LiH³⁺ in a hard spheroid

Let r₁ and r₂ be the distances from z = −1.5 and z = 1.5 on the axis. An electron is kept to r₁ + r₂ < 4.5, with ψ = 0 on the boundary and H = −½∇² − 1/r₁ − 3/r₂, in atomic units. Enclose E, the lowest level with L_z = 2, in the 3D continuum.

Bounds are rounded outwards (lower ones down, upper ones up), as are the least and greatest ratios before they are added. Gaps come from the printed numbers.

Removing the wall and merging the charges gives E ≥ −8/9.

With ξ, η = (r₁ ± r₂)/3 and ψ = (x + iy)² f(ξ)g(η), 2r₁r₂(H − ε)ψ/ψ = α(ξ) + β(η), where
  αf = (1 − ξ²)f″ − 6ξf′ − (4.5εξ² + 12ξ)f,
  βg = (η² − 1)g″ + 6ηg′ + (4.5εη² − 6η)g.
For positive f and g that vanish at the wall, min α + min β ≥ 0 proves E ≥ ε, and max α + max β ≤ 0 proves E ≤ ε, since (H − ε)ψ/ψ then has one sign (Barta). Put ξ = 1 + ½t in f and η = 1 − 2t in g, with derivatives in t from now on. When a quotient's numerator and denominator are expanded in t^j(1 − t)^(n − j), it is a weighted mean of the ratios of their coefficients.

At ε = 2.7:
  αf = −(4t + t²)f″ − (12 + 6t)f′ − (24.15 + 18.15t + 3.0375t²)f, and a finite α needs f″(1) = −(18/5)f′(1),
  f = (1 − t)(20 − 22t + 8t² − t³) = 20 − 42t + 30t² − 9t³ + t⁴,
  α = (21 − 35.7t + 61.35t² − 18.225t³ − 6.15t⁴ + 3.0375t⁵)/(20 − 22t + 8t² − t³),
  with ratios 21/20 ≈ 1.050, 69.3/78 ≈ 0.888, 128.55/120 ≈ 1.071, 161.625/91 ≈ 1.776, 103.65/34 ≈ 3.049, 25.3125/5 ≈ 5.063.
  βg = −(t − t²)g″ − (3 − 6t)g′ + (6.15 − 36.6t + 48.6t²)g,
  g = 3 + 4t − 6t² − 3t³ + 3t⁴,
  β = (6.45 − 13.2t − 76.5t² + 251.55t³ − 55.35t⁴ − 255.6t⁵ + 145.8t⁶)/(3 + 4t − 6t² − 3t³ + 3t⁴),
  with ratios 6.45/3 ≈ 2.150, 25.5/22 ≈ 1.159, −45.75/59 ≈ −0.775, −57.45/73 ≈ −0.787, 205.05/43 ≈ 4.769, 55.05/11 ≈ 5.005, 3.15/1 ≈ 3.150.
Since 0.88 − 0.79 > 0, E ≥ 2.7.

At ε = 3.5:
  αf = −(4t + t²)f″ − (12 + 6t)f′ − (27.75 + 21.75t + 3.9375t²)f,
  f = (1 − t)(20 − 21t + 6t²) = 20 − 41t + 27t² − 6t³,
  α = (−63 + 21.75t + 67.5t² − 47.8125t³ − 23.625t⁴)/(20 − 21t + 6t²),
  with ratios −63/20 ≈ −3.150, −230.25/59 ≈ −3.903, −245.25/63 ≈ −3.893, −99.5625/29 ≈ −3.433, −45.1875/5 ≈ −9.038.
  βg = −(t − t²)g″ − (3 − 6t)g′ + (9.75 − 51t + 63t²)g,
  g = 4 + 12t − 5t² − 43t³ + 41t⁴ − 4t⁵ − 4t⁶,
  β = (3 + 25t + 166.25t² − 1424.25t³ + 3893.75t⁴ − 4847t⁵ + 2484t⁶ − 48t⁷ − 252t⁸)/(4 + 12t − 5t² − 43t³ + 41t⁴ − 4t⁵ − 4t⁶),
  with ratios 3/4 ≈ 0.750, 49/44 ≈ 1.114, 425.25/191 ≈ 2.226, 266.25/403 ≈ 0.661, 351.25/451 ≈ 0.779, 853.5/274 ≈ 3.115, 165.75/89 ≈ 1.862, 29.25/15 ≈ 1.950, 0.75/1 ≈ 0.750.
Since −3.15 + 3.12 < 0, E ≤ 3.5.

Polynomials fitted to flatten α and β do better, and are checked exactly. Numerical solutions guide the fits and each ε. The ranges are taken at ε ≈ E, and gaps are relative to the rise 4.00 above the free level for charge 4.
degree | range of α | range of β | lower | upper | relative gap | seconds
2 | 37 | 7.6 | 0.9 | 9.3 | 2.1 | 0.1
3 | 1.3 | 1.8 | 2.81 | 3.44 | 0.16 | 0.2
4 | 0.41 | 1.1 | 2.99 | 3.28 | 0.073 | 0.1
6 | 7.4e-4 | 0.074 | 3.101 | 3.114 | 0.0033 | 0.1
8 | 1.0e-6 | 0.0030 | 3.10695 | 3.10747 | 1.3e-4 | 0.1
11 | 2.9e-10 | 3.1e-6 | 3.10720365 | 3.10720417 | 1.3e-7 | 0.2
15 | 3.1e-13 | 1.0e-9 | 3.10720390811 | 3.10720390829 | 4.5e-11 | 0.2
α and β approach the separation constants −1.263 and 1.263 (uncertified).

Varying the wall's ξ:
wall's ξ | lower | upper
1.35 | 5.70662 | 5.70663
1.5 | 3.10720 | 3.10721
1.7 | 1.45537 | 1.45538
1.9 | 0.61199 | 0.61200